Ising triangular tube, with J₁, J₂, J₃, J₄ and h

Each cell of an infinite triangular tube has spins a, b and c, each ±1. A prime marks a spin of the previous cell. The energy is the sum over cells of w = J₁(ab + bc + ac) + J₂(aa′ + bb′ + cc′) + J₃abc + J₄(aba′b′ + bcb′c′ + aca′c′) − h(a + b + c). Bound the least energy per cell, E₀, over all sequences, for (J₁, J₂, J₃, J₄, h) = (2, 2, −2, 1, 5), (2, 2, 2, −1, 6) and (3, −3, 3, 2, 3).

A sequence is a walk v → v′ on 8 states, the last cell, and w(x) is the cost of appending x. For any function u, u(v′) − u(v) telescopes, so E₀ ≥ min [w + u(v′) − u(v)] over all steps. Any cycle's mean cost is an upper bound, and the best u reaches the minimum mean cycle.

For (2, 2, −2, 1, 5), no step is cheaper than appending +++ to +−−, so E₀ ≥ 6 − 2 − 2 − 1 − 15 = −14. Let fₖ(v) = min [w + fₖ₋₁(v′)], with f₀ = 0, be the least cost of k steps from v.

v | w(+++) | w(++−) | w(+−+) | w(+−−) | w(−++) | w(−+−) | w(−−+) | w(−−−) | f₁ | f₂ | f₃ | f₄
+++ | −2 | −4 | −4 | −2 | −4 | −2 | −2 | 20 | −4 | −16 | −22 | −32
++− | −10 | 4 | −8 | 2 | −8 | 2 | −2 | 20 | −10 | −18 | −26 | −34
+−+ | −10 | −8 | 4 | 2 | −8 | −2 | 2 | 20 | −10 | −18 | −26 | −34
+−− | −14 | −4 | −4 | 10 | −8 | −2 | −2 | 24 | −14 | −18 | −30 | −36
−++ | −10 | −8 | −8 | −2 | 4 | 2 | 2 | 20 | −10 | −18 | −26 | −34
−+− | −14 | −4 | −8 | −2 | −4 | 10 | −2 | 24 | −14 | −18 | −30 | −36
−−+ | −14 | −8 | −4 | −2 | −4 | −2 | 10 | 24 | −14 | −18 | −30 | −36
−−− | −14 | −8 | −8 | 2 | −8 | 2 | 2 | 32 | −14 | −18 | −30 | −36

Cutting the walk into free pieces of k steps gives E₀ ≥ min fₖ/k = −14, −9, −10, −9. Karp's algorithm finds the cycle (+++ +−−), which gives E₀ ≤ −8, leaving gaps of 15%, 2.5%, 5.0%, 2.5%. Gaps are relative to the full range of the energy per cell, from the minimum to the maximum mean cycle, 40. Take u = min [fₖ + 8k] over k = 0 to 4. Then no excess Δ = w + u(v′) − u(v) + 8 is negative:

v | u | Δ(+++) | Δ(++−) | Δ(+−+) | Δ(+−−) | Δ(−++) | Δ(−+−) | Δ(−−+) | Δ(−−−)
+++ | 0 | 6 | 2 | 2 | 0 | 2 | 0 | 0 | 22
++− | −2 | 0 | 12 | 0 | 6 | 0 | 6 | 2 | 24
+−+ | −2 | 0 | 0 | 12 | 6 | 0 | 2 | 6 | 24
+−− | −6 | 0 | 8 | 8 | 18 | 4 | 6 | 6 | 32
−++ | −2 | 0 | 0 | 0 | 2 | 12 | 6 | 6 | 24
−+− | −6 | 0 | 8 | 4 | 6 | 8 | 18 | 6 | 32
−−+ | −6 | 0 | 4 | 8 | 6 | 8 | 6 | 18 | 32
−−− | −6 | 0 | 4 | 4 | 10 | 4 | 10 | 10 | 40

Δ vanishes along +−− → +++ → +−−, which repeats (+++ +−−), so E₀ = J₁ − J₂ + J₃ − J₄ − h = −8. Other cycles, such as (+++ −+−), (+++ −−+), (++− +−+) and (++− −++), have no excess either. In all, 12 steps on 7 states lie on such cycles. The largest eigenvalue of their adjacency matrix is 2, whose logarithm, 0.693, is the residual entropy per cell. Now vary J₂ alone. As E₀ is concave, certificates at the crossings and limits (not shown) prove the whole table.

a ground state | E₀ | range
(+++) | 3J₂ − 8 | J₂ ≤ −1/2
(+++ ++−) | J₂ − 9 | −1/2 ≤ J₂ ≤ 3/2
(+++ +−−) | −6 − J₂ | 3/2 ≤ J₂ ≤ 7/2
(++− −−+) | 1 − 3J₂ | J₂ ≥ 7/2

For (2, 2, 2, −1, 6), no step is cheaper than appending −++ to +−−, so E₀ ≥ −2 − 6 − 2 − 3 − 6 = −19.

v | w(+++) | w(++−) | w(+−+) | w(+−−) | w(−++) | w(−+−) | w(−−+) | w(−−−) | f₁ | f₂ | f₃ | f₄
+++ | −7 | −7 | −7 | 5 | −7 | 5 | 5 | 13 | −7 | −18 | −29 | −40
++− | −7 | −7 | −11 | 9 | −11 | 9 | −3 | 21 | −11 | −22 | −33 | −44
+−+ | −7 | −11 | −7 | 9 | −11 | −3 | 9 | 21 | −11 | −22 | −33 | −44
+−− | −11 | −7 | −7 | 9 | −19 | 5 | 5 | 25 | −19 | −30 | −41 | −52
−++ | −7 | −11 | −11 | −3 | −7 | 9 | 9 | 21 | −11 | −22 | −33 | −44
−+− | −11 | −7 | −19 | 5 | −7 | 9 | 5 | 25 | −19 | −30 | −41 | −52
−−+ | −11 | −19 | −7 | 5 | −7 | 5 | 9 | 25 | −19 | −30 | −41 | −52
−−− | −19 | −11 | −11 | 9 | −11 | 9 | 9 | 25 | −19 | −26 | −37 | −48

So E₀ ≥ min fₖ/k = −19, −15, −41/3, −13. Karp's algorithm finds the cycle (++− +−+), which gives E₀ ≤ −11, leaving gaps of 22%, 11%, 7.4%, 5.6%. Gaps are relative to the full range, 36. Take u = min [fₖ + 11k] over k = 0 to 4. Then no excess Δ = w + u(v′) − u(v) + 11 is negative:

v | u | Δ(+++) | Δ(++−) | Δ(+−+) | Δ(+−−) | Δ(−++) | Δ(−+−) | Δ(−−+) | Δ(−−−)
+++ | 0 | 4 | 4 | 4 | 8 | 4 | 8 | 8 | 16
++− | 0 | 4 | 4 | 0 | 12 | 0 | 12 | 0 | 24
+−+ | 0 | 4 | 0 | 4 | 12 | 0 | 0 | 12 | 24
+−− | −8 | 8 | 12 | 12 | 20 | 0 | 16 | 16 | 36
−++ | 0 | 4 | 0 | 0 | 0 | 4 | 12 | 12 | 24
−+− | −8 | 8 | 12 | 0 | 16 | 12 | 20 | 16 | 36
−−+ | −8 | 8 | 0 | 12 | 16 | 12 | 16 | 20 | 36
−−− | −8 | 0 | 8 | 8 | 20 | 8 | 20 | 20 | 36

Δ vanishes along +−+ → ++− → +−+, which repeats (++− +−+), so E₀ = −J₁ − J₂ − J₃ − J₄ − h = −11. Other cycles, such as (++− −++), (++− −−+), (+−+ −++) and (+−+ −+−), have no excess either. In all, 12 steps on 6 states lie on such cycles. The largest eigenvalue of their adjacency matrix is the root 2.4142 of x² − 2x − 1, whose logarithm, 0.881, is the residual entropy per cell. Now vary h ≥ 0 alone.

a ground state | E₀ | range
(++− −−+) | −11 | 0 ≤ h ≤ 6
(++− +−+) | −5 − h | 6 ≤ h ≤ 8
(+++) | 11 − 3h | h ≥ 8

For (3, −3, 3, 2, 3), no step is cheaper than appending ++− to +++, so E₀ ≥ −3 − 3 − 3 − 2 − 3 = −14.

v | w(+++) | w(++−) | w(+−+) | w(+−−) | w(−++) | w(−+−) | w(−−+) | w(−−−) | f₁ | f₂ | f₃ | f₄
+++ | 0 | −14 | −14 | 4 | −14 | 4 | 4 | 30 | −14 | −26 | −38 | −50
++− | −2 | −12 | −8 | −2 | −8 | −2 | 18 | 16 | −12 | −24 | −36 | −48
+−+ | −2 | −8 | −12 | −2 | −8 | 18 | −2 | 16 | −12 | −24 | −36 | −48
+−− | 4 | −14 | −14 | 0 | 6 | 4 | 4 | 10 | −14 | −26 | −38 | −50
−++ | −2 | −8 | −8 | 18 | −12 | −2 | −2 | 16 | −12 | −24 | −36 | −48
−+− | 4 | −14 | 6 | 4 | −14 | 0 | 4 | 10 | −14 | −26 | −38 | −50
−−+ | 4 | 6 | −14 | 4 | −14 | 4 | 0 | 10 | −14 | −26 | −38 | −50
−−− | 18 | −8 | −8 | −2 | −8 | −2 | −2 | 12 | −8 | −20 | −32 | −44

So E₀ ≥ min fₖ/k = −14, −13, −38/3, −25/2. Karp's algorithm finds the cycle (++−), which gives E₀ ≤ −12, leaving gaps of 5.6%, 2.8%, 1.9%, 1.4%. Gaps are relative to the full range, 36. Take u = min [fₖ + 12k] over k = 0 to 4. Then no excess Δ = w + u(v′) − u(v) + 12 is negative:

v | u | Δ(+++) | Δ(++−) | Δ(+−+) | Δ(+−−) | Δ(−++) | Δ(−+−) | Δ(−−+) | Δ(−−−)
+++ | −2 | 12 | 0 | 0 | 16 | 0 | 16 | 16 | 44
++− | 0 | 8 | 0 | 4 | 8 | 4 | 8 | 28 | 28
+−+ | 0 | 8 | 4 | 0 | 8 | 4 | 28 | 8 | 28
+−− | −2 | 16 | 0 | 0 | 12 | 20 | 16 | 16 | 24
−++ | 0 | 8 | 4 | 4 | 28 | 0 | 8 | 8 | 28
−+− | −2 | 16 | 0 | 20 | 16 | 0 | 12 | 16 | 24
−−+ | −2 | 16 | 20 | 0 | 16 | 0 | 16 | 12 | 24
−−− | 0 | 28 | 4 | 4 | 8 | 4 | 8 | 8 | 24

Δ vanishes along ++− → ++−, which repeats (++−), so E₀ = 3J₂ + 3J₄ − J₁ − J₃ − h = −12. The only other such cycles, (+−+) and (−++), share no state with it or each other, so there is no residual entropy. Now vary h ≥ 0 alone.

a ground state | E₀ | range
(++−) | −9 − h | 0 ≤ h ≤ 7
(+++ ++−) | −2 − 2h | 7 ≤ h ≤ 11
(+++) | 9 − 3h | h ≥ 11